Confining the equilibrium size of ¹A₁g in two electrons on charges 3/2, 1/3, 1/3, 1/3 and 1/3 (centred square)

Two electrons move in the continuum around fixed point charges: X(2), X(3), X(4) and X(5) go round a square, at a distance R from X(1) at its centre. In atomic units Ĥ = h₁ + h₂ + 1/r₁₂ + C/R, with h = −∇²/2 − (3/2)/r_X(1) − (1/3)/r_X(2) − (1/3)/r_X(3) − (1/3)/r_X(4) − (1/3)/r_X(5). Here C/R is the centres' exact repulsion, so C is 4·(1/2)/1 + 4·(1/9)/1.414 + 2·(1/9)/2 ≈ 2.425. The point group is D4h, with X(1) at (0, 0, 0)R and X(2) at (1.00, 0, 0)R and the others placed by symmetry. E(R) is the lowest level in ¹A₁g (totally symmetric). Where is its minimum, with the shape held fixed?

Bounds are rounded outwards (lower ones down, upper ones up), C is rounded down in the bound for small R, and each chord's constant term comes from its rounded slope. Gaps and the percentage come from the printed numbers, and the gaps are rounded up.

At each size, h is replaced by certified lower bounds on its levels, and 1/r₁₂ by the smaller (Q r₁₂ Q)⁻¹ on a set Q of orbital pairs. That is Bazley's lower bound on E, and it also gives a ρ below the next level. A normalized ψ of K correlated Gaussians gives the upper bound λ, with residual r = (Ĥ − λ)ψ. For a shift c that makes Ĥ + c positive, (Ĥ − E)(Ĥ − ρ)/(Ĥ + c) ≥ 0. This weighted form of Temple's inequality puts E within the gap μ(ρ + c)/(ρ − λ) of λ, for a certified μ ≥ ⟨r|(Ĥ + c)⁻¹|r⟩, rounded up far enough to cover the rounding of λ. An uncertified scan with a small basis locates the well and guides the choice of sizes. At R = 2.27, where ρ = −0.964 and c = 5.932:

K | λ | weighted gap
8 | −1.5487 | 0.00736·4.968/0.5847 ≤ 0.0626
16 | −1.55152 | 0.000950·4.968/0.58752 ≤ 0.00804
32 | −1.551876 | 0.000102·4.968/0.587876 ≤ 0.000862
64 | −1.5519121 | 6.96×10⁻⁶·4.968/0.5879121 ≤ 0.0000589
128 | −1.55191451 | 4.61×10⁻⁷·4.968/0.58791451 ≤ 0.00000390

The well's lowest upper bound is U = −1.55191451, at R = 2.27. Other sizes, each with its own c, can do with fewer Gaussians where they lie well above that:

R | Bazley | ρ | K | λ | weighted gap | best lower bound L | seconds
0.9 | −1.2111 | −0.109 | 8 | −1.1720 | 0.00763·5.797/1.0630 ≤ 0.0417 | −1.2111 | 6.0
1.5 | −1.5376 | −0.714 | 32 | −1.506568 | 9.23×10⁻⁵·5.27/0.792568 ≤ 0.000614 | −1.507182 | 11
1.85 | −1.5743 | −0.859 | 32 | −1.543240 | 0.000101·5.03/0.684240 ≤ 0.000743 | −1.543983 | 9.9
2.04 | −1.5813 | −0.910 | 64 | −1.5498572 | 6.81×10⁻⁶·5.102/0.6398572 ≤ 0.0000544 | −1.5499116 | 21
2.14 | −1.5832 | −0.934 | 64 | −1.5513422 | 7.68×10⁻⁶·4.933/0.6173422 ≤ 0.0000614 | −1.5514036 | 25
2.195 | −1.5822 | −0.947 | 128 | −1.55174679 | 3.73×10⁻⁷·4.949/0.60474679 ≤ 0.00000306 | −1.55174985 | 75
2.225 | −1.5825 | −0.953 | 128 | −1.55186227 | 4.33×10⁻⁷·4.957/0.59886227 ≤ 0.00000359 | −1.55186586 | 73
2.241 | −1.5826 | −0.957 | 128 | −1.55189671 | 5.14×10⁻⁷·4.961/0.59489671 ≤ 0.00000429 | −1.55190100 | 85
2.25 | −1.5827 | −0.960 | 128 | −1.55190829 | 4.08×10⁻⁷·4.963/0.59190829 ≤ 0.00000343 | −1.55191172 | 94
2.27 | −1.5826 | −0.964 | 128 | −1.55191451 | 4.61×10⁻⁷·4.968/0.58791451 ≤ 0.00000390 | −1.55191841 | 86
2.28 | −1.5827 | −0.966 | 128 | −1.55190790 | 7.46×10⁻⁷·4.971/0.58590790 ≤ 0.00000633 | −1.55191423 | 82
2.285 | −1.5828 | −0.967 | 128 | −1.55190242 | 3.84×10⁻⁷·4.972/0.58490242 ≤ 0.00000327 | −1.55190569 | 74
2.3 | −1.5827 | −0.970 | 128 | −1.55187654 | 4.92×10⁻⁷·4.976/0.58187654 ≤ 0.00000421 | −1.55188075 | 75
2.325 | −1.5830 | −0.975 | 128 | −1.55180460 | 4.96×10⁻⁷·4.982/0.57680460 ≤ 0.00000429 | −1.55180889 | 74
2.37 | −1.5828 | −0.984 | 128 | −1.55159158 | 4.12×10⁻⁷·4.993/0.56759158 ≤ 0.00000363 | −1.55159521 | 85
2.45 | −1.5828 | −1.000 | 64 | −1.5509819 | 7.40×10⁻⁶·5.011/0.5509819 ≤ 0.0000674 | −1.5510493 | 22
2.6 | −1.5816 | −1.026 | 64 | −1.5492486 | 6.92×10⁻⁶·5.042/0.5232486 ≤ 0.0000667 | −1.5493153 | 24
2.85 | −1.5789 | −1.053 | 64 | −1.5453376 | 5.89×10⁻⁶·5.096/0.4923376 ≤ 0.0000610 | −1.5453986 | 26
3.3 | −1.5741 | −1.106 | 32 | −1.537271 | 7.97×10⁻⁵·4.96/0.431271 ≤ 0.000917 | −1.538188 | 13
4 | −1.5645 | −1.154 | 32 | −1.525855 | 6.91×10⁻⁵·5.04/0.371855 ≤ 0.000937 | −1.526792 | 11
5.2 | −1.5524 | −1.182 | 32 | −1.511930 | 5.13×10⁻⁵·5.152/0.329930 ≤ 0.000802 | −1.512732 | 11
7 | −1.5363 | −1.204 | 32 | −1.499798 | 3.43×10⁻⁵·5.25/0.295798 ≤ 0.000609 | −1.500407 | 11
9.5 | −1.5187 | −1.247 | 32 | −1.490678 | 2.31×10⁻⁵·5.298/0.243678 ≤ 0.000503 | −1.491181 | 13

Scaling lengths by R turns R²Ĥ into a kinetic energy plus R times a fixed potential, so R²E is concave and lies above its chords. Between sizes a and b, R²(E − U) is therefore at least its own chord less |U|(R − a)(b − R). Give each size with L > U the reach w = R√((L − U)/|U|), rounded down. By Cauchy–Schwarz, E stays above U between two sizes whose reaches add up to more than the step between them:

R | L − U | w | w + next w, against the step
0.9 | 0.34081451 | 0.421 | 0.675 > 0.6
1.5 | 0.04473251 | 0.254 | 0.386 > 0.35
1.85 | 0.00793151 | 0.132 | 0.2052 > 0.19
2.04 | 0.00200291 | 0.0732 | 0.112 > 0.1
2.14 | 0.00051091 | 0.0388 | 0.0614 > 0.055
2.195 | 0.00016466 | 0.0226 | 0.035 > 0.03
2.225 | 0.00004865 | 0.0124 | 0.01901 > 0.016
2.241 | 0.00001351 | 0.00661 | 0.00962 > 0.009
2.25 | 0.00000279 | 0.00301 | —
2.27 | −0.00000390 | no reach | —
2.28 | 0.00000028 | 0.000968 | 0.006408 > 0.005
2.285 | 0.00000882 | 0.00544 | 0.01614 > 0.015
2.3 | 0.00003376 | 0.0107 | 0.0298 > 0.025
2.325 | 0.00010562 | 0.0191 | 0.053 > 0.045
2.37 | 0.00031930 | 0.0339 | 0.0917 > 0.08
2.45 | 0.00086521 | 0.0578 | 0.1638 > 0.15
2.6 | 0.00259921 | 0.106 | 0.29 > 0.25
2.85 | 0.00651591 | 0.184 | 0.494 > 0.45
3.3 | 0.01372651 | 0.31 | 0.818 > 0.7
4 | 0.02512251 | 0.508 | 1.334 > 1.2
5.2 | 0.03918251 | 0.826 | 2.096 > 1.8
7 | 0.05150751 | 1.27 | 3.14 > 2.5
9.5 | 0.06073351 | 1.87 | —

For small R, uniting the centres and dropping the electrons' repulsion (1s², charge 17/6) gives E ≥ −289/36 + 2.4253/R, which is at least 0.05 up to R = 0.3. Its reach there is 0.304, and 0.725 > 0.6 joins it to R = 0.9. Over R ≤ 9.5, then, E is lowest between R = 2.25 and 2.28 (±0.66%), which proves a local minimum. The chords there, rounded down to R²E ≥ 7.93026731 − 7.01636462R and 8.02717638 − 7.05905584R, keep E above −1.5519456 and −1.5519240, so that minimum is in [−1.5519456, −1.55191451]. Reaching R = 9.5 from there costs at least 0.06073351. Bazley's bounds alone first exceed U at R = 1.5 and 7, going outwards.